Choosing moments to bound the energy of [18]annulene in the Hubbard model

The molecule is C₁₈H₁₈, with the SMILES C1=CC=CC=CC=CC=CC=CC=CC=CC=C1. Its 18 carbons, numbered in that order, have one π orbital each, and the 18 bonds are 1–2–…–18 and 1–18. The Hamiltonian is H = −t Σ hᵢⱼ + U Σ nᵢ↑nᵢ↓, where hᵢⱼ = Σσ (c†ᵢσ cⱼσ + h.c.) hops along a bond. Here t = 1 and U = 6, so energies are in units of t.

E₀ is the lowest energy of this finite lattice model with 18 π electrons. Which of nine families of constraints raise a lower bound on it most cheaply?

Bounds are rounded outwards (lower ones down, upper ones up), and in the table of candidates, shares between 1.5% and 2% are rounded down. Unless stated otherwise, gaps and percentages come from the printed numbers.

The Hückel levels are ±2, ±1.8794 (twice), ±1.5321 (twice), ±1 (twice) and ±0.3473 (twice), so 18 free electrons close a shell below a gap of 0.6946, at a total of −23.04. With the interaction, the best determinant found, which breaks spin symmetry with |n↑ − n↓| up to 0.89, gives E₀ ≤ −5.8337, and a matrix-product state of bond dimension 200 gives E₀ ≤ −7.5877. Their difference, 1.7540, serves as the correlation energy.

A ground state makes the matrix ⟨A†B⟩ positive semidefinite for A, B in any list of operators, and has ⟨A†(Σnᵢ − 18)⟩ = 0, so the least ⟨H⟩ under these conditions is a lower bound. The first list has 1, cᵢσ, nᵢ, nᵢ↑nᵢ↓, cᵢ↑cᵢ↓, the spins Sᵢ and their adjoints. Averaging over spin rotations, particle–hole conjugation and the 36 permutations of the atoms that preserve H leaves 42 unknown moments, and the bound is −23.0352, which up to rounding is no better than dropping the interaction. No state has the optimal moments found. They make atom 1 empty, single and double with probabilities p₀ = 0.000, p₁ = 1.000 and p₂ = 0.000, for which Cauchy–Schwarz limits √(⟨h₁₂⟩² + ⟨h₁,₁₈⟩²) to √(8p₁)(√p₀ + √p₂) = 0.00, yet they have √(1.280² + 1.280²) = 1.81.

At atom 1 the equations of motion are
  [c₁↑, H] = −c₂↑ − c₁₈↑ + 6n₁↓c₁↑,
  [n₁↓c₁↑, H] = 6n₁↓c₁↑ − (n₁↓c₂↑ − S⁻₁c₂↓ + c†₂↓c₁↑c₁↓) − (n₁↓c₁₈↑ − S⁻₁c₁₈↓ + c†₁₈↓c₁↑c₁↓).
They suggest some of these nine candidates, each taken together with adjoints, spin-rotated images and i ↔ j:
- Hubbard operators: nᵢ↓cᵢ↑ on the 18 atoms
- bond hops: c†ᵢσ cⱼσ′ on the 18 bonds
- spin-dressed electrons: Sᶻᵢcⱼ↑ + S⁻ᵢcⱼ↓ on the 18 bonds
- pair-dressed holes: c†ⱼ↓cᵢ↑cᵢ↓ on the 18 bonds
- spin-3/2 operators: S⁺ᵢcⱼ↓ on the 18 bonds
- distant spin dressings: Sᶻᵢcₖ↑ + S⁻ᵢcₖ↓ on the 18 pairs i, k two bonds apart
- two-site density matrices: ρ ⪰ 0 on the 18 bonds
- four-site density matrices: ρ ⪰ 0 on the 18 connected sets of four
- stationarity conditions: ⟨[H, A†B]⟩ = 0, true of any eigenstate, for A and B of the form cᵢ↑ or nᵢ↓cᵢ↑

Each round tries every candidate left. The table gives the share of the remaining gap that it closes, and in brackets the moments that it adds. Of those that close at least 2% and a third of the round's largest share, the best per added moment is kept. A row ends when its family is kept. We stop after six rounds. Figures for sets whose bounds aren't printed use unrounded values.

candidate | round 1 | round 2 | round 3 | round 4 | round 5 | round 6
Hubbard operators | 87% (9) | 79% (8)
bond hops | 87% (43) | 77% (43) | 0% (43) | 15% (42) | 0% (42) | 6% (34)
spin-dressed electrons | 0% (22) | 39% (21) | 49% (29)
pair-dressed holes | 58% (21) | 29% (21) | 6% (29) | 1.6% (45) | 1% (45) | 2% (35)
spin-3/2 operators | 0% (15) | 16% (14) | 0% (14) | 28% (12)
distant spin dressings | 0% (22) | 23% (22) | 23% (30) | 34% (46) | 9% (44) | 2% (38)
two-site density matrices | 40% (1)
four-site density matrices | 92% (247) | 87% (246) | 65% (244) | 51% (237) | 32% (235)
stationarity conditions | 0% (5) | 0% (5) | 0% (5) | 0% (5) | 0% (5) | <0.1% (4)

round | added | moments | largest block | seconds for the kept set | E₀ ≥ | gap/correlation energy
1 | two-site density matrices | 43 | 6 | 0.08 | −16.7843 | 524%
2 | Hubbard operators | 51 | 10 | 0.1 | −9.5648 | 113%
3 | spin-dressed electrons | 80 | 19 | 0.2 | −8.5978 | 58%
4 | spin-3/2 operators | 92 | 19 | 0.2 | −8.3184 | 42%
5 | four-site density matrices | 327 | 20 | 1.3 | −8.0846 | 28%
6 | bond hops | 361 | 20 | 1.5 | −8.0524 | 26%

The spin-dressed electrons work together with the two-site density matrices: they raise the bound by under 0.001 in round 1, but by 3.620 in round 2. Once the Hubbard operators are in, the gain from four-site density matrices falls from 8.021 to 1.285. Leaving one family out of the final set multiplies its gap by 1.00 (two-site density matrices), 1.28 (Hubbard operators), 1.30 (spin-dressed electrons), 1.00 (spin-3/2 operators), 1.57 (four-site density matrices) and 1.07 (bond hops).

Here are some uncertified moments of the optima found, beside the symmetry-averaged trial state's. Some spin correlations are left out.

moment | round 1 | round 2 | round 6 | trial state
⟨n₁↑n₁↓⟩ | 0.058 | 0.059 | 0.062 | 0.058
⟨h₁₂⟩ | 1.280 | 0.888 | 0.817 | 0.772
⟨S₁·S₂⟩ | – | – | −0.398 | −0.375

With the multipliers checked in interval arithmetic, the families kept give −8.0524 ≤ E₀ ≤ −7.5877. For other values of U, here is the bracket with the first list and Hubbard operators, and the share of it that one more family closes.

U | 1 | 2 | 4 | 8 | 16
E₀ ≤ | −18.813 | −15.272 | −10.355 | −5.915 | −3.083
E₀ ≥ | −19.160 | −16.256 | −12.198 | −7.777 | −4.309
bond hops | 0% | 0% | 0% | 0% | 0%
spin-dressed electrons | 40% | 47% | 47% | 50% | 53%
pair-dressed holes | 6% | 6% | 6% | 5% | 2%
spin-3/2 operators | 0% | 0% | 0% | 0% | 0%
distant spin dressings | 33% | 30% | 26% | 19% | 10%
two-site density matrices | 0% | 0% | 0% | 0% | 0%
four-site density matrices | 24% | 42% | 56% | 70% | 79%
stationarity conditions | 0% | 0% | 0% | 0% | 0%